A ground-state bootstrap for the cluster chain in a symmetry-breaking field

Each site n ∈ ℤ has a spin ½, with Pauli matrices Xₙ, Yₙ, Zₙ, and

H = Σₙ [−XₙZₙ₊₁Xₙ₊₂ − 0.5 (Xₙ + Zₙ)].

Without a trial state, bound ⟨Zₙ⟩ and the energy per site, e, in every translation-invariant ground state.

Bounds are rounded outwards (lower ones down, upper ones up). Widths and percentages come from the printed bounds.

A ground state is stationary and no local operator A can lower its energy, so ⟨[H, A]⟩ = 0 and ⟨A†[H, A]⟩ ≥ 0. Here

[H, Xₙ] = 2i(−0.5Yₙ − Xₙ₋₁YₙXₙ₊₁),
[H, Yₙ] = 2i(0.5Xₙ − 0.5Zₙ − Xₙ₋₂Zₙ₋₁Zₙ + Xₙ₋₁XₙXₙ₊₁ − ZₙZₙ₊₁Xₙ₊₂),
[H, Zₙ] = 2i(0.5Yₙ + Xₙ₋₂Zₙ₋₁Yₙ + YₙZₙ₊₁Xₙ₊₂).

A semidefinite program over locally translation-invariant density matrices on four spins gives only ⟨Zₙ⟩ ≥ −1. Each line adds one equation, or the real part of one inequality, rescaled and with its strings translated to the origin. It was picked for its gain and brevity, from up to 12 violated ones tried at that step. Its value at the previous optimum and the program's new bound follow.
- A = X₁X₂ + iX₁Y₂ + iY₁X₂: ⟨X₁ + 5Z₁ − 2Z₁Z₂ − 4X₁X₃ + 6X₁Z₂X₃⟩ ≥ 2 (was −7.00), and now ⟨Zₙ⟩ ≥ −0.714.
- A = X₁Y₂ + Y₁X₂ + iZ₁X₂: ⟨3X₁ + 9Z₁ − 7X₁Z₂ − Y₁Y₂ − Z₁Z₂ + 2Z₁X₃ + 10X₁Z₂X₃ − 2X₁Z₂Z₃Z₄ − 2Y₁Y₂Z₃X₄⟩ ≥ 2 (was −0.19), and now ⟨Zₙ⟩ ≥ −0.629.
- A = X₁Y₂X₃: ⟨2X₁ + X₁X₂X₃ − X₁Y₂Y₃ − X₁Z₂X₃ − Y₁Y₂X₃⟩ = 0 (was −0.50), and now ⟨Zₙ⟩ ≥ −0.608.
- A = X₁X₂ − Y₁Y₂ − Z₁X₂: ⟨3X₁ + 6Z₁ + X₁X₂X₃ + 5X₁Z₂X₃ + X₁Z₂Z₃ − Z₁Z₂X₃ + 2X₁Z₂Z₄⟩ ≥ 0 (was −0.31), and now ⟨Zₙ⟩ ≥ −0.601.

Starting afresh from ⟨Zₙ⟩ ≤ 1:
- A = Y₁: ⟨X₁ − Z₁ + 2X₁X₂X₃ − 2X₁Z₂Z₃ − 2Z₁Z₂X₃⟩ = 0 (was −1.00), and now ⟨Zₙ⟩ ≤ 0.957.
- A = X₁Z₂Y₃X₄: ⟨2Z₁X₂ − X₁Y₂Y₃X₄ − X₁Z₂X₃X₄ + X₁Z₂Y₃Y₄ + X₁Z₂Z₃X₄ + Y₁Z₂Y₃X₄⟩ = 0 (was −0.53), and now ⟨Zₙ⟩ ≤ 0.940.
- A = X₁Y₂Z₃X₄: ⟨2X₁Z₂ − X₁X₂Z₃X₄ − X₁Y₂Y₃X₄ + X₁Y₂Z₃Y₄ + X₁Z₂Z₃X₄ + Y₁Y₂Z₃X₄⟩ = 0 (was −0.34), and now ⟨Zₙ⟩ ≤ 0.930.
- A = Y₁X₂: ⟨3X₁X₂ − Y₁Y₂ − Z₁X₂ − 2X₁Z₂Z₃X₄⟩ = 0 (was −0.43), and now ⟨Zₙ⟩ ≤ 0.924.

Starting afresh from e ≤ 1.296:
- A = 2Y₁Y₂ + Z₁X₂ + 2iZ₁Y₂: ⟨21X₁ + 17Z₁ − 8X₁X₂ − 28X₁Z₂ + 42X₁Z₂X₃ + 8X₁Z₂Z₄ − 16X₁X₂Z₃X₄ − 8X₁Z₂X₃Z₄⟩ ≥ 12 (was −81.73), and now e ≤ 0.368.
- A = Y₁Y₂ − Z₁X₂ − iZ₁Y₂: ⟨3X₁ + 2Z₁ + 2X₁X₂ + 4X₁Z₂ + 12X₁Z₂X₃ − 4X₁Z₂Z₄ + 4X₁X₂Z₃X₄ − 4X₁Z₂X₃Z₄⟩ ≥ 0 (was −11.25), and now e ≤ 0.148.
- A = 2X₁Y₂ + 2iX₁Z₂ + iY₁Y₂: ⟨7X₁ + 9Z₁ − 14Z₁X₂ − 2Z₁Z₂ + 14X₁Z₂X₃ + 4Z₁Z₃X₄ − 4Z₁X₂Z₃X₄⟩ ≥ 6 (was −6.15), and now e ≤ 0.091.

The state may be averaged over complex conjugation and over the Pauli strings that commute with H, which settles many equations. With the remaining ones that fit the window (for single strings A within it), and the inequalities of all A on k adjacent spins, the bounds are as follows. Widths are those of e, relative to the estimate |e| ≈ 1.28156 from the trial state below.

spins | k | equations | ⟨Zₙ⟩ | e | width / |e| | time
3 | 1 | 2 | −0.860 to 0.961 | −1.300 to 0.071 | 107% | 0.06 s
4 | 2 | 8 | −0.383 to 0.886 | −1.296 to −0.266 | 80% | 0.1 s
5 | 3 | 36 | 0.441 to 0.4583 | −1.28302 to −1.2790 | 0.31% | 2 s
6 | 3 | 152 | 0.4494 to 0.4577 | −1.28302 to −1.2806 | 0.19% | 31 s

A matrix-product state of bond dimension 16 has ⟨Zₙ⟩ = 0.4519 and proves e ≤ −1.28156. On five spins:

conditions | ⟨Zₙ⟩
equations only | −0.649 to 0.649
equations, k = 1 | −0.442 to 0.649
equations, k = 2 | −0.182 to 0.623
equations, k = 3 | 0.441 to 0.4583
e ≤ −1.28156 only | 0.421 to 0.493
equations, k = 3, e ≤ −1.28156 | 0.4508 to 0.4583

The interval from commutators, of width 0.0173, is 4.2 times narrower than the one from the trial energy, of width 0.072. On five spins positivity alone gives e ≥ −1.28306, and commutators raise that to −1.28302, closing about 3% of its gap to −1.28156. Without a trial state, the best bounds are 0.4494 ≤ ⟨Zₙ⟩ ≤ 0.4577 and −1.28302 ≤ e ≤ −1.2806. They come from the first table's row for six spins. The programs' certificates are not printed.